Bound states of a waveguide junction with three leads

· · · ↑ · ·
· · A B C ·
· · D · E F
← G H I J ·
· K L M N →

The lettered columns are 5, 5, 3, 3 and 3 wide, and the rows, from the top, 5, 5, 4 and 4 high. Each arrow continues its row or column to infinity. With hard walls, bound the eigenvalues λₙ of −∇² below the continuum.

Bounds are rounded outwards (lower ones down, upper ones up). Gaps and binding energies come from the printed numbers.

The leads are 3 and 4 wide, so the continuum's edge is π²/16 = 0.6168503. Cutting off the leads and separating these pieces, with Neumann conditions on all sides that aren't entirely wall, can only lower any level that lies below the edge:

piece | size | hard on | levels/π²
ABC | 11×5 | left, right | (1/11)² + 0 = 1/121; (2/11)² + 0 = 4/121; (1/11)² + (1/5)² = 146/3025; too high: (2/11)² + (1/5)² = 221/3025
D | 5×5 | left, right | (1/5)² + 0 = 1/25; too high: (1/5)² + (1/5)² = 2/25
EF | 6×5 | left, right | (1/6)² + 0 = 1/36; too high: (1/6)² + (1/5)² = 61/900
GK | 5×8 | bottom, top | 0 + (1/8)² = 1/64; (1/5)² + (1/8)² = 89/1600; too high: 0 + (1/4)² = 1/16
HIJLMN | 11×8 | bottom | 0 + (1/16)² = 1/256; (1/11)² + (1/16)² = 377/30976; 0 + (3/16)² = 9/256; (2/11)² + (1/16)² = 1145/30976; (1/11)² + (3/16)² = 1345/30976; too high: (2/11)² + (3/16)² = 2113/30976

With twelve values below 1/16, at most twelve levels lie there. Hard walls around ABC (11×5, with 146/3025) and GHIJKLMN (16×8, with 5/256, 1/32 and 13/256) prove at least four.

Cut each lead off. A hard wall at the cut raises the levels. A Robin wall with the coefficient κ = √(t − ε), where t is that lead's threshold, can only lower any level that lies below the energy ε. With ε at the edge, finite elements (Lehmann–Goerisch from below, Ritz from above) bracket the count:

lead kept, in widths | Robin levels ≥ | hard levels ≤ | count | time
0 | 0.1645, 0.2712, 0.3521, 0.3954, 0.4780, 0.5425, 0.5866, 0.5965, 0.6849 | 0.1704, 0.3024, 0.3715, 0.4461, 0.5181, 0.5530, 0.6063, 0.6965 | 7 to 8 | 0.5 s
1/2 | 0.1676, 0.2869, 0.3560, 0.4182, 0.4867, 0.5440, 0.5885, 0.6076, 0.6751 | 0.1681, 0.2897, 0.3577, 0.4253, 0.4938, 0.5455, 0.5922, 0.6672 | 7 to 8 | 0.6 s
3/2 | 0.1678, 0.2882, 0.3562, 0.4214, 0.4892, 0.5443, 0.5892, 0.6109, 0.6476 | 0.1679, 0.2884, 0.3564, 0.4217, 0.4897, 0.5445, 0.5899, 0.6307 | 7 to 8 | 0.7 s

Putting ε at each level gives the lower bounds below, and trial tails that decay at the rate κ give the upper ones. Binding is the edge minus the upper bound.

n | widest lead's κ | lower | upper | binding/edge | gap/binding
1 | 0.67 | 0.167838 | 0.167840 | 72.8% | 0.00045%
2 | 0.5731 | 0.288286 | 0.288290 | 53.3% | 0.0012%
3 | 0.5103 | 0.356291 | 0.356302 | 42.2% | 0.0042%
4 | 0.4419 | 0.421518 | 0.421527 | 31.7% | 0.0046%
5 | 0.3569 | 0.489426 | 0.489441 | 20.7% | 0.012%
6 | 0.2691 | 0.544384 | 0.544397 | 11.7% | 0.018%
7 | 0.1651 | 0.589534 | 0.589556 | 4.42% | 0.081%
8 | 0.04952 | 0.6143896 | 0.6143949 | 0.40% | 0.22%

So exactly eight levels lie below the edge, and the hard walls miss one. The maps give the trial probabilities in percent (uncertified), with the sign of ψ, or ± where both signs matter.

n = 1, with under 1% in the leads:
 · <1 <1 <1  ·
 ·  2  · <1 <1
 9 35 10  2  ·
 7 24  9  2  ·

n = 2, with 1% in the leads:
  ·  <1  <1  <1   ·
  ·  <1   ·  <1  <1
+19  ±8 −16  −8   ·
+15  ±7 −16 −10   ·

n = 3, with 1% in the leads:
  · +47 +26  +5   ·
  · +18   ·  <1  <1
 −1  +1  <1  <1   ·
 −1  <1  <1  <1   ·

n = 4, with 3% in the leads:
  ·  −3  −6  −2   ·
  · +12   ·  <1  <1
−14 +23  ±3  −5   ·
−14  ±2  −4  −9   ·

n = 5, with 3% in the leads:
  ·  ±3 −13  −6   ·
  · +25   ·  <1  <1
 +8  ±7  ±2  +4   ·
 ±2 −20  ±2  +5   ·

n = 6, with 1% in the leads:
  · −13  +9 +12   ·
  ·  ±7   · +18 +10
 +2  +9  +2  +3   ·
 −1 −10  −3  <1   ·

n = 7, with 2% in the leads:
  ·  +5  −8  ±3   ·
  ·  ±4   · +36 +25
 −3  −4  <1  +2   ·
 +2  +6  <1  <1   ·

n = 8, with 67% in the leads:
  ·  −1  <1  <1   ·
  ·  ±1   ·  <1  <1
 −7  ±4  −4  ±1   ·
 ±1  ±3  ±1 +10   ·